Ranking 4 shapes of H₆⁵⁺

Shape I: Sites 1–6 are fixed at (0,0,0), (0,0,1), (0,1,1), (1,1,1), (2,1,0) and (2,1,1), in units of 2.2.
Shape II: Sites 1–6 are fixed at (0,0,0), (0,1,0), (1,1,0), (1,1,1), (1,2,0) and (2,1,1), in units of 2.2.
Shape III: Sites 1–6 are fixed at (0,0,0), (1,0,0), (1,0,1), (1,1,1), (2,1,1) and (3,1,1), in units of 2.2.
Shape IV: Sites 1–6 are fixed at (0,0,0), (0,0,1), (0,1,1), (1,1,1), (2,0,1) and (2,1,1), in units of 2.2.
Each site holds a proton. An electron in ℝ³ has H = −½Δ − Σ Zᵢ/rᵢ in atomic units, Zᵢ being the 6 charges and rᵢ its distances to them. How do I, II, III and IV rank by the ground energy E, and by E + U with the nuclear repulsion U?

Bounds are rounded outwards (lower ones down, upper ones up). Differences and the percentage come from the printed bounds.

First, each one's point group, its repulsion, and the upper bound from an atomic orbital exp(−Zᵢrᵢ) on the best site:
I (C₁): U = 5/2.2 + 3/√9.68 + 1/√14.52 + 1/4.4 + 3/√24.2 + 2/√29.04 is in [4.70763, 4.70764]. Site 4 feels the potential 2/2.2 + 2/3.11 + 1/3.81 ≈ 1.81, and gives E ≤ −2.27.
II (C₁): U = 5/2.2 + 5/√9.68 + 2/√14.52 + 2/√24.2 + 1/√29.04 is in [4.99677, 4.99678]. Site 3 feels the potential 3/2.2 + 2/3.11 ≈ 2.01, and gives E ≤ −2.44.
III (C₁): U = 5/2.2 + 3/√9.68 + 2/√14.52 + 1/4.4 + 1/√24.2 + 2/√29.04 + 1/√53.24 is in [4.70056, 4.70057]. Site 3 feels the potential 2/2.2 + 2/3.11 + 1/4.92 ≈ 1.76, and gives E ≤ −2.21.
IV (C₁): U = 5/2.2 + 3/√9.68 + 1/√14.52 + 2/4.4 + 3/√24.2 + 1/√29.04 is in [4.74934, 4.74935]. Site 4 is as in I.

By Lieb's monotonicity theorem, E can't fall if none of the 15 distances shrinks.
E(IV) ≤ E(I): going from one to the other stretches R₂₅ from 4.4 to 5.39.

Write E = −k²/2. Relative to −½Δ + k²/2, each k/rᵢ has the eigenvalue 1/n on the nth shell of Sturmians (hydrogen orbitals with exponent k) about its site. Raising these to 1/(N+1) past shell N can only strengthen the attraction, and dropping them only weaken it, so finite matrices enclose E (Birman–Schwinger). The table has these enclosures, and how many of the 6 pairs they order.
N | I | II | III | IV | by E | by E+U | time
2 | [−3.64, −1.41] | [−3.65, −1.54] | [−3.64, −1.45] | [−3.64, −1.42] | 0 | 0 | 0.2 s
4 | [−2.57, −2.08] | [−2.70, −2.34] | [−2.61, −2.12] | [−2.58, −2.11] | 0 | 0 | 0.3 s
6 | [−2.449, −2.353] | [−2.635, −2.579] | [−2.50, −2.37] | [−2.462, −2.373] | 3 | 2 | 1.2 s
8 | [−2.432, −2.400] | [−2.624, −2.602] | [−2.474, −2.440] | [−2.445, −2.416] | 4 | 5 | 5.8 s

N = 8 leaves open III/IV in E, and I/IV in E + U. The ground state is invariant under its point group, and the same shells give a floor ρ under the second invariant level. So an invariant Gaussian trial function with variance σ² has Temple's E ≥ ⟨H⟩ − σ²/(ρ − ⟨H⟩).
I: 678 functions (48 s) give E ≤ ⟨H⟩ ≤ −2.420438 and σ² ≤ 3.24×10⁻⁵; with ρ = −2.21, E(I) ≥ −2.420438 − 3.24×10⁻⁵/0.210438 ≥ −2.42060.
III: 678 functions (43 s) give E ≤ ⟨H⟩ ≤ −2.462304 and σ² ≤ 2.87×10⁻⁵; with ρ = −2.2, E(III) ≥ −2.462304 − 2.87×10⁻⁵/0.262304 ≥ −2.46242.
IV: 678 functions (39 s) give E ≤ ⟨H⟩ ≤ −2.434502 and σ² ≤ 3.40×10⁻⁵; with ρ = −2.22, E(IV) ≥ −2.434502 − 3.40×10⁻⁵/0.214502 ≥ −2.43467.

With the best bounds above, the differences in E are III − II in [0.139, 0.162], IV − III in [0.02763, 0.02792] and I − IV in [0.01390, 0.01424]. So II < III < IV < I. The widest enclosure is 12% of the least difference between II and I, 0.1814. Despite a smaller U, III binds the electron better than I and III binds the electron better than IV. The single orbitals wrongly put I below III and IV below III. The differences in E + U are I − III in [0.04876, 0.04907], IV − I in [0.02746, 0.02782] and II − IV in [0.057, 0.081]. So III < I < IV < II.